Classical Heisenberg spins on the hcp lattice, with J₁, J₁′, J₂, J₄ and J₅

The infinite hcp lattice consists of the integer points (x, y, z) with x − y ≡ 0 mod 3 for even z and x − y ≡ 1 mod 3 for odd z, with metric R² = x² + xy + y² + 2z². Each site has a classical unit vector S in three dimensions, and H = Σ J Sᵢ·Sⱼ, counting each pair once, with couplings labelled by symmetry class.

class | R² | example | pairs per site
1 | 3 | (0,0,0) to (1,1,0), Δz = 0 | 3
1′ | 3 | (0,0,0) to (1,0,1), Δz = ±1 | 3
2 | 6 | (0,0,0) to (0,2,1) | 3
4 | 9 | (0,0,0) to (2,1,1), Δz = ±1 | 6
5 | 11 | (0,0,0) to (1,1,2) | 6

Bound the ground-state energy per site, E₀, for (J₁, J₁′, J₂, J₄, J₅) = (−8, 2, 4, 1, 5), (5, 2, 1, −1, 1), (10, 10, 3, 2, 2) and (−6, 5, −1, 2, 2).

Decimal bounds are rounded outwards (lower ones down, upper ones up). The field that saturates the spins is rounded up, and gaps come from the printed bounds.

The Luttinger–Tisza method relaxes |S| = 1 on every site to ⟨|S|²⟩ = 1 on average. The energy is then a quadratic form in Fourier modes, so E₀ ≥ min λ(k), where λ is the lowest eigenvalue of Λ = ½ Σ J e^(ik·r), summed over the separations r from one sublattice to another. Here k·r = ux + vy + wz, and the sublattices are those of (0,0,0) and (1,0,1). The nonzero upper entries are
Λ₁₁ = Λ₂₂ = J₁(cos(2u−v) + cos(u+v) + cos(u−2v)) + J₅(cos(2u−v+2w) + cos(2u−v−2w) + cos(u+v+2w) + cos(u+v−2w) + cos(u−2v+2w) + cos(u−2v−2w))
Λ₁₂ = (1/2)J₁′(e^(i(u+w)) + e^(i(u−w)) + e^(i(−v+w)) + e^(i(−v−w)) + e^(i(−u+v+w)) + e^(i(−u+v−w))) + (1/2)J₂(e^(i(2u−2v+w)) + e^(i(2u−2v−w)) + e^(i(2v+w)) + e^(i(2v−w)) + e^(i(−2u+w)) + e^(i(−2u−w))) + (1/2)J₄(e^(i(3u−v+w)) + e^(i(3u−v−w)) + e^(i(2u+v+w)) + e^(i(2u+v−w)) + e^(i(u−3v+w)) + e^(i(u−3v−w)) + e^(i(−u−2v+w)) + e^(i(−u−2v−w)) + e^(i(−2u+3v+w)) + e^(i(−2u+3v−w)) + e^(i(−3u+2v+w)) + e^(i(−3u+2v−w)))

Symmetric points of the zone, with some exact eigenvalues, are:
k₁ = (0°, 0°, 0°): 3J₁ − 3J₁′ − 3J₂ − 6J₄ + 6J₅, 3J₁ + 3J₁′ + 3J₂ + 6J₄ + 6J₅
k₂ = (0°, 0°, 90°): 3J₁ − 6J₅ (×2)
k₃ = (120°, 0°, 0°): (−3J₁ − 6J₅)/2 (×2)
k₄ = (60°, −60°, 0°): 3J₂ − J₁ − J₁′ − 2J₄ − 2J₅, J₁′ + 2J₄ − J₁ − 3J₂ − 2J₅
k₅ = (120°, 0°, 90°): (6J₅ − 3J₁)/2 (×2)
k₆ = (120°, 60°, 90°): 2J₅ − J₁ (×2)

For (−8, 2, 4, 1, 5), in terms of each class's mean C = ⟨Sᵢ·Sⱼ⟩, the energy per site is E = −24C₁ + 6C₁′ + 12C₂ + 6C₄ + 30C₅ ≥ −78. A squared sum of the spins a, b, c, … of a cluster is never negative, and averaging it over the cluster's symmetry images constrains these means. Brackets give the classes of its pairs. Elaborate squares can do better than simple ones, but are listed only where they match the best bound from λ.
On the tetrahedron a (0,0,0), b (1,1,0), c (1,0,1), d (2,−1,2) [ab in class 1; ac, bc, cd in 1′; ad, bd in 5], L₁ = ⟨|a + b + c + 2d|²⟩ = 7 + 2C₁ + 8C₁′ + 8C₅ ≥ 0.
On the square a (0,0,0), b (1,1,0), c (−1,1,1), d (0,2,1) [ab, cd in 1; ac, bd in 1′; ad, bc in 2], ⟨|b + c − a − d|²⟩ = 4 − 4C₁ − 4C₁′ + 4C₂, so L₂ = 1 − C₁ − C₁′ + C₂ ≥ 0.
On the rectangle a (2,−1,0), b (0,0,0), c (2,1,1), d (0,2,1) [ab, cd in 1; ac, bd in 2; ad, bc in 4], ⟨|b + c − a − d|²⟩ = 4 − 4C₁ − 4C₂ + 4C₄, so L₃ = 1 − C₁ − C₂ + C₄ ≥ 0. So E + 57 = 3L₁ + 18L₂ + 6L₃ + 6(1 − C₁) + 6(1 + C₅) ≥ 0.
In floating point, λ = −18, −54, −3, −10, 27, 18 at the symmetric points. The least found is −282/5, at k = (0°, 0°, 78.5°). A grid of N steps along each reciprocal period misses at most B(2π/N)²/8, where B sums bounds on Λ's second derivatives in those phases. With B = 452/3, the grids N = 8, 64, 8192 (refined only where needed, in interval arithmetic) have the least λ = −54.3976, −56.3986, −282/5, and so prove E₀ ≥ −66.1, −56.59, −56.4001.
Coplanar spins at azimuth k·r + φ on the site at r (one φ for each sublattice), with k = (0°, 0°, 78.5°), φ = (0°, 180°), all at polar angle 90° (as whenever none is given), have C = (1, −0.199368, −0.199368, −0.199368, −0.920505) and E ≤ −56.3999. So −56.4001 ≤ E₀ ≤ −56.3999. Relative to the size of the upper bound, the gaps were 38% (bonds), 1.1% (squares) and 0.00035% (Luttinger–Tisza, all from the grid and rounding). The lower bound used only ⟨|S|²⟩ = 1, so it holds for every mode. The uniform mode has eigenvalue 30, so at magnetization M, E ≥ −56.4001 + 86.4001M², and a field h ≥ 172.81, which adds −hM, saturates the spins.

For (5, 2, 1, −1, 1), E = 15C₁ + 6C₁′ + 3C₂ − 6C₄ + 6C₅ ≥ −36.
On the tetrahedron a (0,0,0), b (1,1,0), c (−1,2,0), d (0,−1,1) [ab, ac, bc in 1; ad in 1′; bd, cd in 4], ⟨|a + b + c − d|²⟩ = 4 + 6C₁ − 2C₁′ − 4C₄, so L₄ = 2 + 3C₁ − C₁′ − 2C₄ ≥ 0.
On a (0,0,0), b (−1,2,0), c (1,0,1), d (2,1,1), e (0,2,1) [ab, cd, ce, de in 1; ac, be in 1′; ae, bc in 2; ad, bd in 4], ⟨|c + 2d + e − a − b|²⟩ = 8 + 12C₁ − 4C₁′ − 4C₂ − 8C₄, so L₅ = 2 + 3C₁ − C₁′ − C₂ − 2C₄ ≥ 0.
On a (−1,1,−1), b (0,0,0), c (1,1,0), d (−1,2,0), e (1,0,1), f (0,2,1) [bc, bd, cd, ef in 1; ab, ad, be, ce, cf, df in 1′; ac, bf, de in 2; ae, af in 5], ⟨|a + b + c + d + e + f|²⟩ = 6 + 8C₁ + 12C₁′ + 6C₂ + 4C₅, so L₆ = 3 + 4C₁ + 6C₁′ + 3C₂ + 2C₅ ≥ 0.
On a (2,1,−1), b (0,0,0), c (−1,2,0), d (1,0,1), e (0,2,1) [bc, de in 1; bd, ce in 1′; be, cd in 2; ab, ac in 4; ad, ae in 5], ⟨|2a − b − c + d + e|²⟩ = 8 + 4C₁ − 4C₁′ − 4C₂ − 8C₄ + 8C₅, so L₇ = 2 + C₁ − C₁′ − C₂ − 2C₄ + 2C₅ ≥ 0.
On a (2,1,−1), b (0,0,0), c (1,1,0), d (−1,2,0), e (1,0,1), f (0,2,1) [bc, bd, cd, ef in 1; ac, be, ce, cf, df in 1′; bf, de in 2; ab, ad in 4; ae, af in 5], ⟨|b + c + d − a − e − f|²⟩ = 6 + 8C₁ − 10C₁′ − 4C₂ − 4C₄ + 4C₅, so L₈ = 3 + 4C₁ − 5C₁′ − 2C₂ − 2C₄ + 2C₅ ≥ 0. So E + 165/14 = (15/14)L₄ + (5/7)L₅ + (25/14)L₆ + (11/14)L₇ + (3/7)L₈ ≥ 0.
Here λ = 18, 9, −21/2, −10, −9/2, −3 at the symmetric points. The least found is −10.7581, at k = (106.4°, 0°, 0°). With B = 773/12, the grids N = 8, 64, 8192 have the least λ = −10.0711, −10.7577, −10.75808, and so prove E₀ ≥ −15.1, −10.836, −10.7581, in 0.8 s.
Coplanar spins with k = (106.4°, 0°, 0°), φ = (0°, 180°) have C = (−0.4684, −0.1451, 0.2270, 0.1220, −0.4684) and E ≤ −10.7580. So −10.7581 ≤ E₀ ≤ −10.7580. The gaps were 235% (bonds), 9.6% (squares) and 0.00093% (Luttinger–Tisza, all from the grid and rounding).

For (10, 10, 3, 2, 2), E = 30C₁ + 30C₁′ + 9C₂ + 12C₄ + 12C₅ ≥ −93.
On the sites of L₆, ⟨|b + c + d − a − e − f|²⟩ = 6 + 8C₁ − 12C₁′ − 6C₂ + 4C₅, so L₉ = 3 + 4C₁ − 6C₁′ − 3C₂ + 2C₅ ≥ 0.
On the regular tetrahedron a (2,−1,0), b (0,0,0), c (1,1,0), d (1,0,1) [ab, ac, bc in 1; ad, bd, cd in 1′], ⟨|a + b + c + d|²⟩ = 4 + 6C₁ + 6C₁′, so L₁₀ = 2 + 3C₁ + 3C₁′ ≥ 0.
On the sites of L₈, ⟨|a + b + c + d + e + f|²⟩ = 6 + 8C₁ + 10C₁′ + 4C₂ + 4C₄ + 4C₅, so L₁₁ = 3 + 4C₁ + 5C₁′ + 2C₂ + 2C₄ + 2C₅ ≥ 0.
On the sites of L₄, ⟨|a + b + c + d|²⟩ = 4 + 6C₁ + 2C₁′ + 4C₄, so L₁₂ = 2 + 3C₁ + C₁′ + 2C₄ ≥ 0.
On the tetrahedron a (0,0,0), b (−1,2,0), c (0,−1,1), d (1,1,2) [ab in 1; ac in 1′; bc, cd in 4; ad, bd in 5], ⟨|a + b + c + d|²⟩ = 4 + 2C₁ + 2C₁′ + 4C₄ + 4C₅, so L₁₃ = 2 + C₁ + C₁′ + 2C₄ + 2C₅ ≥ 0. So E + 157/7 = (3/7)L₉ + 2L₁₀ + (36/7)L₁₁ + (3/7)L₁₂ + (3/7)L₁₃ ≥ 0.
Here λ = −9, 18, −21, −19, −9, −6 at the symmetric points. The least found is −21.1773, at k = (120°, 6.3°, 0°). With B = 1769/12, the grids N = 8, 64, 8192 have the least λ = −20.9411, −21.1652, −21.1773, and so prove E₀ ≥ −32.4, −21.35, −21.1774, in 0.7 s.
Coplanar spins with k = (120°, 6.3°, 0°), φ = (0°, −120°) have C = (−0.494356, −0.061342, 0.133973, 0.018344, −0.494356) and E ≤ −21.1773. So −21.1774 ≤ E₀ ≤ −21.1773. The gaps were 339% (bonds), 5.9% (squares) and 0.00047% (Luttinger–Tisza, all from the grid and rounding).

For (−6, 5, −1, 2, 2), E = −18C₁ + 15C₁′ − 3C₂ + 12C₄ + 12C₅ ≥ −60.
On (0,0,0), (1,0,1), (1,1,2) [ab, bc in 1′; ac in 5], L₁₄ = ⟨|a + b + c|²⟩ = 3 + 4C₁′ + 2C₅ ≥ 0.
On (1,0,−1), (0,0,0), (2,1,1) [ab in 1′; bc in 4; ac in 5], L₁₅ = ⟨|a + b + c|²⟩ = 3 + 2C₁′ + 2C₄ + 2C₅ ≥ 0. So E + 36 = (15/2)L₂ + (21/2)L₃ + (21/4)L₁₄ + (3/4)L₁₅ ≥ 0.
Here λ = −30, −30, 3, −10, 15, 10 at the symmetric points. The least found is −36, at k = (0°, 0°, 60°).
Coplanar spins with k = (0°, 0°, 60°), φ = (0°, 180°) have C = (1, −1/2, −1/2, −1/2, −1/2) and E = −36. So E₀ = −36. The gaps were 67% (bonds) and 0 (squares).